Two strictly correlated electrons in a double dot

In continuous three-dimensional space, the density ρ is a sum of normalized Gaussians ∝ exp(−a|r − R|²) with centres R on the z axis: weight 1.25 with a = 1 at z = 0 and weight 0.75 with a = 2 at z = 3. At distance d the two electrons repel with 1/d. V is the least mean repulsion of any plan, a joint distribution of their positions with density ρ.

Bounds on V are rounded outwards (lower ones down, upper ones up). Percentages come from the printed numbers.

Let s be the distance from the z axis. Each electron has ⟨z⟩ = 1.125, a variance of 2.516 in z, and ⟨s²⟩ = 0.8125. The mean d² is at most 4(2.516 + 0.8125), which would need a fixed centre of mass. As 1/d is falling and convex in d², V ≥ 0.2740, which misses by 8.2% of V (in percentages, the best upper bound below stands for V). Independent electrons would repel by 0.627 (uncertified).

Putting them on opposite sides of the axis keeps ρ and maximizes d² = (z − z′)² + (s + s′)², which leaves a transport problem in the half-plane of (z, s). On a mesh, a plan that pairs cells gives an upper bound. A bilinear Kantorovich potential with u(r) + u(r′) ≤ 1/d everywhere gives V ≥ ∫ρu. Both allow for the curvature of 1/d, at most 2/d³, inside the cells, and for the density beyond the mesh.
cells | V ≥ | V ≤ | gap/V | time
18×6 | 0.267 | 0.302 | 12% | 0.2 s
30×10 | 0.2924 | 0.2996 | 2.4% | 0.4 s
48×16 | 0.29669 | 0.29878 | 0.70% | 3 s
72×24 | 0.29773 | 0.29851 | 0.26% | 22 s
108×36 | 0.29806 | 0.29839 | 0.11% | 220 s

Moving the dots, with their shapes fixed (72×24 cells):
centres | V ≥ | V ≤
0, 0.75 | 0.4710 | 0.4728
0, 1.5 | 0.4086 | 0.4100
0, 4.5 | 0.2353 | 0.2360

The rest is uncertified, from the finest mesh. For an electron at a given z, the table has the density per unit length, the mean number to its left, its partner's mean position and distance, u on and off the axis, and half the Hartree potential on the axis, which an independent partner would give. Only the potentials' slopes are comparable.
z | per length | number to the left | partner's z | distance | u, s = 0 | u, s = 0.8 | ½v_H
−1 | 0.26 | 0.10 | 2.0 | 3.4 | 0.145 | 0.135 | 0.62
−0.5 | 0.55 | 0.30 | 2.4 | 3.4 | 0.183 | 0.171 | 0.76
0 | 0.71 | 0.63 | 2.6 | 3.3 | 0.223 | 0.208 | 0.83
0.5 | 0.55 | 0.95 | 2.2 | 3.2 | 0.264 | 0.244 | 0.80
1 | 0.26 | 1.15 | −0.7 | 2.9 | 0.276 | 0.231 | 0.71
1.5 | 0.08 | 1.23 | −0.7 | 3.1 | 0.223 | 0.193 | 0.65
2 | 0.09 | 1.26 | −0.9 | 3.4 | 0.179 | 0.156 | 0.67
2.5 | 0.36 | 1.37 | −0.6 | 3.5 | 0.140 | 0.121 | 0.76
3 | 0.60 | 1.62 | −0.2 | 3.5 | 0.102 | 0.086 | 0.81
3.5 | 0.36 | 1.88 | 0.2 | 3.5 | 0.062 | 0.049 | 0.69

The plan has a correlation coefficient of −0.67 along the axis and −0.88 across it. Its mean d² is 11.436, against the limit of 13.3, and d has mean 3.3724 and spread 0.25. With 1.23 electrons below z = 1.5, both lie on one side of it with probability 0.23; the least possible is 0.23, and independence gives 0.53.